What does it cost to align the spins of Ho¹⁶⁺?

Ho¹⁶⁺ (antimony-like holmium) has 51 electrons and a fixed nucleus, with H = Σᵢ(−½∇ᵢ² − 67/rᵢ) + W (continuum, nonrelativistic, atomic units), where W sums 1/rᵢⱼ over 1275 pairs. Bound the lowest energy E(S) at total spin S = 1/2, 9/2, 15/2, 23/2, 31/2, 39/2, 41/2, 49/2 and 51/2, and compare it with the ground state's, E₀.

Bounds, including those on the percentage cost of full polarization, are rounded outwards (lower ones down, upper ones up). Gaps and percentages come from the printed numbers.

The Hartree–Fock determinant [Kr] 4d¹⁰ 4f⁵ ⁶H° gives E₀ ≤ −11981. A multiplet of spin S or more has a component with 51/2 + S electrons up and 51/2 − S down, which fill levels separately. Without W, shell n holds n² of each at −2244.5/n²:

S | up, by shell | down, by shell | Σ 1/(2n²) | E(S) ≥
1/2 | 1 + 4 + 9 + 12 | 1 + 4 + 9 + 11 | 119/32 | −16694
9/2 | 1 + 4 + 9 + 16 | 1 + 4 + 9 + 7 | 119/32 | −16694
15/2 | 1 + 4 + 9 + 16 + 3 | 1 + 4 + 9 + 4 | 737/200 | −16542
23/2 | 1 + 4 + 9 + 16 + 7 | 1 + 4 + 9 | 91/25 | −16340
31/2 | 1 + 4 + 9 + 16 + 11 | 1 + 4 + 5 | 787/225 | −15702
39/2 | 1 + 4 + 9 + 16 + 15 | 1 + 4 + 1 | 151/45 | −15064
41/2 | 1 + 4 + 9 + 16 + 16 | 1 + 4 | 83/25 | −14904
49/2 | 1 + 4 + 9 + 16 + 20 | 1 | 29/10 | −13019
51/2 | 1 + 4 + 9 + 16 + 21 | 0 | 121/50 | −10864

This already excludes S = 51/2 for the ground state. Smearing the 51 electrons to Gaussians of width s lowers their repulsion, and their difference from a screening charge (charges q shaped like exp(−r²/a²)) has a positive Coulomb energy. Dropping that square gives Onsager's inequality W ≥ Σᵢu(rᵢ) − D, with u(r) = maxₛ[Σq erf(r/√(a² + s²))/r − 1/(√(2π)s)] and D = ΣΣqq′/√(π(a² + a′²)). That leaves independent electrons, whose lowest levels we add up. In −½∇² − 67/r + u with no condition on the spin, (q, a) = (1.7, 0.022), (6.1, 0.063), (16.6, 0.17), (26.3, 0.47) gives D ≤ 3987.78 and, per electron, the lower bounds 1s² −1938.80, 2s² −327.62, 2p⁶ −314.44, 3s² −85.15, 3p⁶ −79.00, 3d¹⁰ −67.30, 4s² −27.93, 4p⁶ −25.37, 4d¹⁰ −20.66, 4f⁵ −14.55, so E₀ ≥ −8224.21 − 3987.78 ≥ −12212.

Refitting the screening for each S, and taking a determinant of that spin, brackets each excitation energy:

S | determinant | E(S) ≤ | E(S) ≥ | E(S) − E₀
1/2 | [Kr] 4d¹⁰ 4f⁵ | −11981 | −12212 | 0 to 231
9/2 | [Kr] 4d⁸ 4f⁷ | −11970 | −12200 | 0 to 242
15/2 | [Kr] 4d⁵ 4f⁷ 5s 5p² | −11947 | −12174 | 0 to 265
23/2 | [Ar] 3d¹⁰ 4s 4p³ 4d⁵ 4f⁷ 5s 5p³ 5d³ | −11888 | −12106 | 0 to 324
31/2 | [Ar] 3d⁶ 4s 4p³ 4d⁵ 4f⁷ 5s 5p³ 5d⁵ 5f² | −11640 | −11843 | 138 to 572
39/2 | [Ne] 3s² 3p³ 3d⁵ 4s 4p³ 4d⁵ 4f⁷ 5s 5p³ 5d⁵ 5f⁶ | −11331 | −11514 | 467 to 881
41/2 | [Ne] 3s 3p³ 3d⁵ 4s 4p³ 4d⁵ 4f⁷ 5s 5p³ 5d⁵ 5f⁷ | −11242 | −11419 | 562 to 970
49/2 | 1s² 2s 2p³ 3s 3p³ 3d⁵ 4s 4p³ 4d⁵ 4f⁷ 5s 5p³ 5d⁵ 5f⁷ 6s 6p³ | −9867 | −10001 | 1980 to 2345
51/2 | 1s 2s 2p³ 3s 3p³ 3d⁵ 4s 4p³ 4d⁵ 4f⁷ 5s 5p³ 5d⁵ 5f⁷ 5g² 6s 6p² | −7868 | −7978 | 4003 to 4344

Here are the certificates for four of these rows. For S = 23/2, (q, a) = (2.2, 0.025), (8.2, 0.078), (20.7, 0.22), (19.2, 0.63) and D ≤ 3760.25 (the unrounded sum of self-energies near 77.2, 344, 777, 233 and cross terms near 249, 232, 75.6, 821, 280, 672). For S = 31/2, (q, a) = (2.4, 0.025), (8.5, 0.081), (19.5, 0.24), (20.3, 0.72) and D ≤ 3470.51 (the unrounded sum of self-energies near 91.9, 356, 632, 228 and cross terms near 272, 219, 76.3, 738, 269, 589). For S = 41/2, (q, a) = (2.3, 0.025), (8.9, 0.083), (16.5, 0.26), (23.2, 0.75) and D ≤ 3139.88 (the unrounded sum of self-energies near 84.4, 381, 418, 286 and cross terms near 266, 164, 80.2, 607, 309, 544). For S = 51/2, (q, a) = (2, 0.037), (6.5, 0.11), (16.7, 0.28), (25.6, 0.75) and D ≤ 2536.54 (the unrounded sum of self-energies near 43.1, 153, 397, 349 and cross terms near 126, 133, 76.9, 407, 248, 603). Lower bounds on the filled levels:

subshell | S = 23/2 | S = 31/2 | S = 41/2 | S = 51/2
1s | 1↑ 1↓ −1946.97 | 1↑ 1↓ −1957.32 | 1↑ 1↓ −1974.48 | 1↑ −2045.10
2s | 1↑ 1↓ −333.81 | 1↑ 1↓ −344.63 | 1↑ 1↓ −358.06 | 1↑ −393.35
2p | 3↑ 3↓ −320.88 | 3↑ 3↓ −331.96 | 3↑ 3↓ −346.02 | 3↑ −386.63
3s | 1↑ 1↓ −90.04 | 1↑ 1↓ −97.08 | 1↑ −105.60 | 1↑ −119.46
3p | 3↑ 3↓ −83.99 | 3↑ 3↓ −91.32 | 3↑ −100.23 | 3↑ −115.53
3d | 5↑ 5↓ −72.45 | 5↑ 1↓ −80.62 | 5↑ −90.43 | 5↑ −107.76
4s | 1↑ −31.33 | 1↑ −34.36 | 1↑ −37.95 | 1↑ −42.97
4p | 3↑ −28.75 | 3↑ −31.81 | 3↑ −35.48 | 3↑ −40.85
4d | 5↑ −24.00 | 5↑ −27.16 | 5↑ −31.01 | 5↑ −36.70
4f | 7↑ −17.87 | 7↑ −21.14 | 7↑ −25.38 | 7↑ −30.78
5s | 1↑ −14.24 | 1↑ −15.12 | 1↑ −16.26 | 1↑ −17.97
5p | 3↑ −13.17 | 3↑ −14.02 | 3↑ −15.14 | 3↑ −16.91
5d | 3↑ −11.27 | 5↑ −12.06 | 5↑ −13.15 | 5↑ −14.90
5f | empty | 2↑ −9.67 | 7↑ −10.69 | 7↑ −12.14
5g | empty | empty | empty | 1↑ −8.91
6s | empty | empty | empty | 1↑ −9.41
6p | empty | empty | empty | 3↑ −8.91

So E(23/2) ≥ −8345.59 − 3760.25 ≥ −12106, E(31/2) ≥ −8371.85 − 3470.51 ≥ −11843, E(41/2) ≥ −8279.00 − 3139.88 ≥ −11419 and E(51/2) ≥ −5440.90 − 2536.54 ≥ −7978. As −11843 > −11981, every ground state of Ho¹⁶⁺ has S ≤ 29/2. S = 23/2 is not excluded: its determinant is 93 above the best one, but its gap is 218. Between neighbouring rows the bounds prove E(23/2) < E(31/2), E(31/2) < E(39/2), E(41/2) < E(49/2) and E(49/2) < E(51/2).

Each gap, split by evaluating the steps in the determinant, against its exchange energy X (uncertified):

S | gap | smearing loss | dropped square | the rest | X | gap/X
1/2 | 231 | 101 | 128 | 2 | 244 | 0.95
9/2 | 230 | 100 | 127 | 3 | 244 | 0.94
15/2 | 227 | 98 | 126 | 3 | 243 | 0.93
23/2 | 218 | 95 | 121 | 2 | 242 | 0.90
31/2 | 203 | 86 | 114 | 3 | 233 | 0.87
39/2 | 183 | 77 | 104 | 2 | 228 | 0.80
41/2 | 177 | 75 | 100 | 2 | 228 | 0.78
49/2 | 134 | 54 | 79 | 1 | 208 | 0.64
51/2 | 110 | 40 | 68 | 2 | 192 | 0.57

From S = 1/2 to 51/2 the antiparallel pairs, which no Fermi hole keeps apart, go from 650 to 0, and the smearing loss from 41% to 21% of X. Full polarization costs between 33.4% and 35.6% of the total binding energy.